Stark shift of difluoroacetonitrile at 5 kV/cm

Treat difluoroacetonitrile (SMILES N#CC(F)F) as a rigid rotor with principal axes a, b and c, ignoring nuclear spin and any torsion or inversion (whose tunnelling can average away a component of a real dipole). Its calculated dipole (B3LYP/def2-SVPD) is 1.65 D along the a axis and 1.83 D along the c axis. With no angular momentum about the field, a state is a function of the field's direction n = (x, y, z) in the frame (a, b, c). In GHz, with its rounded rotational constants, a coupling of 0.5034 per D·kV/cm and L = −i n×∇ on the unit sphere,

H = 9.93 L_x² + 4.08 L_y² + 3.07 L_z² − 4.15x − 4.61z.

Bound its lowest eigenvalue E, and how well 5 kV/cm orients the dipole. All claims are about this model, not about experiment.

Bounds, including derived ones and any figure marked "at least", are rounded outwards (lower ones down, upper ones up), and the field term's minimum is rounded down. Gaps and percentages come from the printed bounds.

The field term alone gives E ≥ −6.20279. To use the kinetic energy, take Barta's bound E ≥ min Hψ/ψ with ψ = exp(k·n). The linear part of this local energy is (7.15k_x − 4.15)x + (14.01k_z − 4.61)z, when k_y = 0, and the rest is −9.93(n×k)_x² − 4.08(n×k)_y² − 3.07(n×k)_z². Cancelling the linear part, with k ≈ (0.58, 0, 0.329), proves E ≥ −2.110. The better choice k = (0.44, 0, 0.28) has

Hψ/ψ ≈ −1.004x − 0.6872z − 0.3199x² + 1.0053xz − 1.3729y² − 0.7899z².

Add 1.373(x² + y² + z² − 1), which is zero, and complete the squares:

1.053(x + 0.4773z − 0.4767)² + 0.000136y² + 0.3432(z − 0.303)² − 1.6438.

Done in exact fractions, this gives E ≥ −1.644.

From above, k = (0.52, 0, 0.31) has |⟨n⟩| = coth 2|k| − 1/(2|k|) = 0.3689542, with |k| = 0.6053924, and energy (0.3689542/0.6053924)(3.575·0.52² + 7.005·0.31² − 4.15·0.52 − 4.61·0.31). Hence E ≤ −1.1867.

For a convergent ladder, keep the spherical harmonics up to J, and within the rest replace the field term by its minimum, about −6.20279. That lowers H and leaves only shell J + 1 coupled; higher shells lie above 3.07(J + 2)(J + 3) − 6.20279. At J = 0 the coupled levels solve E = −4.15²/[3(0.947 − E)] − 4.61²/[3(7.807 − E)], the rest of shell 1 lies at 6.797, and the bound is the least of all these.

J | lower | Ritz (upper) | gap/|E| | time
0 | −2.5 | 0 | 209% | 4 ms
1 | −1.204 | −1.158 | 3.9% | 5 ms
2 | −1.19380 | −1.19355 | 0.021% | 4 ms
3 | −1.1937673 | −1.1937668 | 4.2×10⁻⁵% | 7 ms
4 | −1.1937673 | −1.1937672 | 8.4×10⁻⁶% | 6 ms

So the exponentials miss E by 38% from below and 0.59% from above, and the ladder passes them at J = 1 and J = 2. Second-order perturbation theory, −(4.15²/7.15 + 4.61²/14.01)/3 = −1.309, is too low by at least 0.11. Harmonic libration about the field, with quanta 7.114 and 9.225, gives half their sum less 6.20279, or 1.967, too high by at least 3.1. Taken alone, the dipole along a gives [−0.74671, −0.74670] and the dipole along c gives [−0.49344, −0.49343]; their sum is too low by at least 0.046.

E is concave in the field, and its slope against the relative field is −√(4.15² + 4.61²)⟨cos⟩, for the angle between dipole and field. At 4.95 and 5.05 kV/cm it is at least −1.17186 and −1.21585, against at most −1.19376 midway. So (−1.17186 + 1.19376)/0.01 ≤ √(4.15² + 4.61²)⟨cos⟩ ≤ (−1.19376 + 1.21585)/0.01, and for difluoroacetonitrile ⟨cos⟩ lies in [0.3530, 0.3562]. The last Ritz state has ⟨n⟩ = (0.318, 0, 0.191), uncertified, for a dipole along (0.669, 0, 0.743). The next eigenvalue of this H, 7.15 above E without a field, lies in [7.306551, 7.306552] by the last row's matrices, which is 8.50031 to 8.50032 above it.

Gaps and ratios use the printed bounds unless stated. Intermediate decimals and uncertified values are each rounded from full precision. The comparisons with E use the table's best bounds, which are tighter than the worked exponentials'.